Is there a gap in a qubit chain with the moves 0010 ↔ 1000, 0101 ↔ 1001 and 1010 ↔ 1100?

Each site of an infinite chain has the states |0⟩, |1⟩, and H = Σhᵢ, where hᵢ acts on 4 consecutive sites as 2P₁ + 2P₂ + 2P₃ + P₄, with orthogonal projectors on
P₁: |0010⟩ − |1000⟩
P₂: |0101⟩ − |1001⟩
P₃: |1010⟩ − |1100⟩
P₄: |0100⟩
Bound Δ, the infimum of the positive spectrum over all finite defects and domain walls between zero-energy states.

All bounds are rounded outwards (lower ones down, upper ones up). The percentage width comes from the printed bounds, as does the percentage after “at least”, which is rounded down.

The moves conserve the count N(1). Up to period 3, the repeating patterns on which no term acts are 0, 1 and 011.

Upper bounds. H maps a finite defect in such patterns only to other shapes and positions of it, and any positive level among these is at least Δ (z is the Bloch phase per step, tried at ±1). A search of hundreds of defects for low levels gave these examples:
- …111 00 111… and …111 010 111… form a closed class, which stays in place. On it H = [[2,−2], [−2,2]]. Here there is 1 zero mode, and the next level is 4.
- …000 1 000… only hops, in steps of 2. On it H = 3 − z − z⁻¹. At z = 1 this is 1.
- …111 000 111…, …111 0100 111…, …111 0010 111…, …111 01010 111… and …111 01100 111… form a closed class, which stays in place. On it H = [[2,−1,−1,0,0], [−1,3,−1,0,0], [−1,−1,4,−2,0], [0,0,−2,4,−2], [0,0,0,−2,2]]. Here the lowest level is at most 0.133085.

On 5 sites, h₁+h₂ splits the strings on which it acts into connected classes:
00010 01000 (and 1 more with this spectrum): [[1,−1], [−1,2]], characteristic polynomial x² − 3x + 1, eigenvalues (3 − √5)/2, (3 + √5)/2
00101 01001 10001: [[2,−1,−1], [−1,2,0], [−1,0,1]], characteristic polynomial x³ − 5x² + 6x − 1, eigenvalues 0.198, 1.55, 3.25
01010 01100 10010 10100 11000: [[2,−1,−1,0,0], [−1,1,0,0,0], [−1,0,2,0,−1], [0,0,0,2,−1], [0,0,−1,−1,2]], characteristic polynomial x⁵ − 9x⁴ + 28x³ − 35x² + 15x − 1, eigenvalues 0.0810, 0.690, 1.72, 2.83, …
01011 10011 (and 1 more with this spectrum): [[1,−1], [−1,1]], eigenvalues 0, 2
10101 11001: [[2,−2], [−2,2]], eigenvalues 0, 4

On 7 sites, h₁+h₂+h₃+h₄ has these lowest classes:
the 9 strings connected to 0010101: characteristic polynomial (x − 4)(x⁸ − 24x⁷ + 235x⁶ − 1211x⁵ + 3537x⁴ − 5880x³ + 5309x² − 2328x + 362), eigenvalues 0.324, 0.902, 1.06, 2.48, …
0010110 0100110 1000110 (and 1 more with this spectrum): [[2,−1,−1], [−1,2,0], [−1,0,1]], characteristic polynomial x³ − 5x² + 6x − 1, eigenvalues 0.198, 1.55, 3.25
the 14 strings connected to 0101010: eigenvalues 0.170, 0.611, 0.794, 1.30, …
0101011 0110011 1001011 1010011 1100011: [[3,−2,−1,0,0], [−2,2,0,0,0], [−1,0,3,−1,−1], [0,0,−1,3,−1], [0,0,−1,−1,2]], characteristic polynomial x⁵ − 13x⁴ + 59x³ − 107x² + 61x − 6, eigenvalues 0.123, 0.778, 3.30, 3.78, …
1010101 1011001 1100101 1101001 1110001: [[4,−2,−2,0,0], [−2,2,0,0,0], [−2,0,4,−1,−1], [0,0,−1,3,−1], [0,0,−1,−1,2]], characteristic polynomial x⁵ − 15x⁴ + 77x³ − 159x² + 110x − 12, eigenvalues 0.133, 1.06, 3.38, 3.79, …
1101010 1101100 1110010 1110100 1111000: [[3,−1,−2,0,0], [−1,1,0,0,0], [−2,0,3,0,−1], [0,0,0,2,−1], [0,0,−1,−1,2]], characteristic polynomial x⁵ − 11x⁴ + 40x³ − 57x² + 28x − 2, eigenvalues 0.0854, 0.833, 1.74, 3.06, …

Lower bounds. Let εₘ be the least nonzero level of m consecutive terms with open ends. Terms more than 3 apart commute, so their products are ≥ 0, and ‖h‖ ≤ 2. Squaring the block and adding its translates, as Knabe did, then gives Δ ≥ (mεₘ − 3² × 2)/(m − 3), which no length below makes positive. More flexibly, a semidefinite program makes Σᵢⱼhᵢhⱼ/(m − |i − j|) − γΣhᵢ/m + Y⊗1 − 1⊗Y ≥ 0 on the block, where Y acts on the excited states of m − 1 terms, within each class of strings that they connect. Over all translates Y cancels and only distant products are missing, so H² ≥ γH and Δ ≥ γ.
m | largest matrix | εₘ ≥ | in the class of | unknowns in Y | γ | seconds
4 | 14 | 0.0854 | 1101010 | 106 | fails (≈ −0.092) | 0.04
5 | 28 | 0.0854 | 01101010 | 361 | 0.1232 | 0.2
6 | 48 | 0.0854 | 001101010 | 1183 | 0.133084 | 0.7
7 | 90 | 0.0854 | 0001101010 | – | not run | 0.05
8 | 165 | 0.0854 | 00001101010 | – | not run | 0.09
9 | 297 | 0.0854 | 000001101010 | – | not run | 0.2

What mattered at m = 6. Each version of that inequality is limited by a worst block state (uncertified), whose products at distance 0, 1, … add up to about the best γ, in units of its energy. With Y = 0 it has 6, 11, 25, 26, 21, 11% of its energy on successive terms (averaged over degenerate states), whereas Y forces equal shares.
version | % of its energy in the leading parts of h | products by distance | γ
Y = 0 | P₂: 44, P₃: 25, P₄: 21, P₁: 10 | 1.795, 0.118, −1.366, −1.159, ≈0, ≈0 | none
no products beyond distance 3 | P₄: 64, P₂: 22, P₃: 12, P₁: 2 | 1.362, −0.970, −0.060, −0.199 | 0.133084
full | P₄: 64, P₂: 22, P₃: 12, P₁: 2 | 1.362, −0.970, −0.060, −0.199, ≈0, ≈0 | 0.133084

So 0.133084 ≤ Δ ≤ 0.133085, a width of under 0.001% of the upper bound. The level ε₉ ≤ 0.0855, with ≈0, ≈0, ≈0, ≈0, ≈0, ≈0, 2, 35, 63% of its energy on successive terms (averaged over its degenerate states), lies at least 35% below Δ: the ends put it inside the bulk gap.